Electrons at fillings 1/5, 2/5 and 4/7 of bilayer graphene's N = 2 Landau level, near a stronger dielectric

Spin-polarized electrons on the infinite plane are confined to bilayer graphene's N = 2 Landau level, with ν particles per flux quantum. Lengths are in magnetic lengths ℓ, and energies in e²/ℓ. A half-space with 3 times the host's permittivity begins at distance 0.6, which gives each unit charge an image −0.5. The pair potential is v(r) = 1/r − 0.5/√(r² + 1.44), with transform v̂(k) = 2π(1 − 0.5 exp(−1.2k))/k. The level's form factor is F = 1 − (1/2)x + (1/16)x², with x = k². We bound ε, the least interaction energy per particle less the uniform mean field, in this projected model.

Bounds are rounded outwards: lower ones and their terms down, and upper ones (the trial states' energies) up. Gaps and percentages come from the printed numbers.

The guiding centres Rⱼ have a structure factor s = ⟨|Σⱼ exp(ik·Rⱼ)|²⟩/N ≥ 0, averaged over angles and without the mean density's peak. Write x = k² and [f] = ∫s f exp(−x/2) dx. A particle has on average aₘ = 2ν − 2(−1)ᵐ + [Lₘ] ≥ 0 partners of relative angular momentum m, with Laguerre's Lₘ(x). The statistics make aₘ = 0 for even m. Pairs of holes can't be negative in number either, so aₘ ≥ 8 − 4/ν for odd m. With U = (1 − (1/2)x + (1/16)x²)² v̂/(4π), ε = ε₀ + [U]/2, where ε₀ = −½∫U exp(−x/2) dx = −0.26402, rounded down. Since s ≥ 0, any W ≤ U has [W] ≤ [U]. A certificate is a W whose moment the constraints bound from below. Interval arithmetic proves each inequality for all x > 0.

Those are the pair constraints. For three-fermion operators O, ⟨O†O + OO†⟩ ≥ 0 gives matrix conditions on the same unknowns. T2 is for a pair with odd m and a hole with angular momentum j about it, up to some m + j. Its diagonal is aₘ/4 + [ψ] ≥ 1, where ψ = 2(i!/(i + l)!) xˡ Lᵢ⁽ˡ⁾(x)² exp(−x/2), i = min(m, j) and l = |m − j|. T1 is for three particles, up to some total angular momentum, and starts with 3a₁ + a₃ ≥ 16 − 16/(3ν).

ν = 1/5.
W = 0.1788L₀ + 0.1025L₁ + 0.0629L₂ + 0.0177L₃ + 0.0198L₄ + 0.0038L₅ = 0.3855 − 0.3796x + 0.2728x²/2 − 0.1349x³/6 + 0.0388x⁴/24 − 0.0038x⁵/120 ≤ U

x | 0.5 | 1 | 1.5 | 2 | 4 | 5.7 | 10 | 13.8
U | 0.3258 | 0.1344 | 0.0551 | 0.0201 | 0 | 0.0066 | 0.7915 | 4.821
W | 0.2271 | 0.1214 | 0.0551 | 0.0169 | −0.0080 | 0.0057 | 0.7462 | 4.819

So [W] = 0.275 − 0.771ν + 0.1025a₁ + 0.0177a₃ + 0.0038a₅, and ε ≥ −0.26402 + 0.06040 = −0.20362.

ν = 2/5.
W = 0.0782L₀ + 0.0403L₁ + 0.0282L₂ + 0.0118L₄ + 0.001L₅ = 0.1595 − 0.1489x + 0.109x²/2 − 0.0572x³/6 + 0.0168x⁴/24 − 0.001x⁵/120 ≤ U

x | 0.5 | 1 | 2 | 2.7 | 4 | 6.7 | 10 | 15
U | 0.3258 | 0.1344 | 0.0201 | 0.0032 | 0 | 0.0392 | 0.7915 | 7.348
W | 0.0975 | 0.0563 | 0.0144 | 0.0031 | −0.0036 | 0.0392 | 0.7538 | 7.123

So [W] = 0.1538 − 0.319ν + 0.0403a₁ + 0.001a₅, and ε ≥ −0.26402 + 0.01310 = −0.25092.

ν = 4/7.
W = 0.0725L₀ + 0.0375L₁ + 0.0271L₂ + 0.0118L₄ + 0.0009L₅ = 0.1498 − 0.1434x + 0.1069x²/2 − 0.0562x³/6 + 0.0163x⁴/24 − 0.0009x⁵/120 ≤ U

x | 0.5 | 1 | 2 | 2.9 | 4 | 6.2 | 10 | 15
U | 0.3258 | 0.1344 | 0.0201 | 0.0016 | 0 | 0.0179 | 0.7915 | 7.348
W | 0.0903 | 0.0512 | 0.0125 | 0.0015 | −0.0019 | 0.0178 | 0.7358 | 7.100

So [W] = 0.0132 + 0.0375(a₁ − 1) + 0.0009(a₅ − 1), and ε ≥ −0.26402 + 0.00660 = −0.25742.

Upper bounds come from Hartree–Fock states. Uniform occupation gives νε₀, and each density wave adds its direct energy less its exchange. One crystal that converged poorly, and one with nearly the same aₘ as another, are left out.

State | ν = 1/5 | ν = 2/5 | ν = 4/7
uniform occupation | −0.0528 | −0.1056 | −0.1508
stripes | −0.1603 (period 5.1) | −0.2019 (period 4.3) | −0.2203 (period 4.2)
triangular Wigner crystal | −0.1881 | −0.2164 | −0.2294 (of holes)
triangular crystal of 2-particle bubbles | −0.1259 | −0.2013 | −0.2208 (of holes)
triangular crystal of 3-particle bubbles | – | −0.1786 | −0.2067 (of holes)
triangular crystal of 4-particle bubbles | – | −0.1540 | –

Optimized lower bounds follow, first from the pair constraints up to a given m, and last with one group of them left out.

Constraints | ν = 1/5 | ν = 2/5 | ν = 4/7 | Time
s ≥ 0 alone | −0.2641 | −0.2641 | −0.2641 | –
m ≤ 1 | −0.2594 | −0.2639 | −0.2640 | 0.06 s
m ≤ 3 | −0.2299 | −0.2598 | −0.2624 | 0.1 s
m ≤ 5 | −0.2035 | −0.2508 | −0.2574 | 0.07 s
m ≤ 7 | −0.2017 | −0.2500 | −0.2570 | 0.08 s
m ≤ 11 | −0.2017 | −0.2499 | −0.2569 | 0.1 s
m ≤ 15 | −0.2015 | −0.2498 | −0.2569 | 0.1 s
m ≤ 19 | −0.2013 | −0.2498 | −0.2569 | 0.2 s
pairs and T1 to 15 | −0.2013 | −0.2493 | −0.2559 | 0.2 s
pairs and T2 to 4 | −0.2013 | −0.2498 | −0.2569 | 0.2 s
pairs and T2 to 10 | −0.2009 | −0.2438 | −0.2496 | 0.5 s
pairs and T1 to 15 and T2 to 16 | −0.1995 | −0.2423 | −0.2486 | 1.5 s
m ≤ 19 without the statistics' zeros | −0.2015 | −0.2504 | −0.2573 | –
m ≤ 19 without aₘ ≥ 0 | −0.2604 | −0.2613 | −0.2569 | –
m ≤ 19 without hole pairs | – | – | −0.2621 | –

With gaps relative to the best trial state's gain over uniform occupation:
At ν = 1/5, −0.1995 ≤ ε ≤ −0.1881 (8.4%); T1 and T2 close 14% of the gap that pairs leave.
At ν = 2/5, −0.2423 ≤ ε ≤ −0.2164 (23%); T1 and T2 close 22% of the gap that pairs leave.
At ν = 4/7, −0.2486 ≤ ε ≤ −0.2294 (24%); T1 and T2 close 30% of the gap that pairs leave.

The first amplitudes at the relaxations' optima are uncertified, and 0 means under 0.0005.

m | 1 | 3 | 5 | 7
pseudopotential Vₘ | 0.298 | 0.170 | 0.126 | 0.101
ν = 1/5: aₘ with pair constraints | 0 | 0 | 0 | 0.83
with T1 and T2 | 0 | 0 | 0.25 | 1.40
in the best trial state | 0.01 | 0.17 | 0.71 | 1.38
ν = 2/5: aₘ with pair constraints | 0 | 2.82 | 0.91 | 4.27
with T1 and T2 | 0.05 | 3.03 | 1.66 | 0.71
in the best trial state | 0.58 | 2.01 | 2.11 | 1.28
ν = 4/7: aₘ with pair constraints | 1.00 | 3.61 | 1.72 | 3.43
with T1 and T2 | 1.18 | 3.31 | 2.33 | 1.65
in the best trial state | 1.56 | 2.66 | 2.56 | 1.95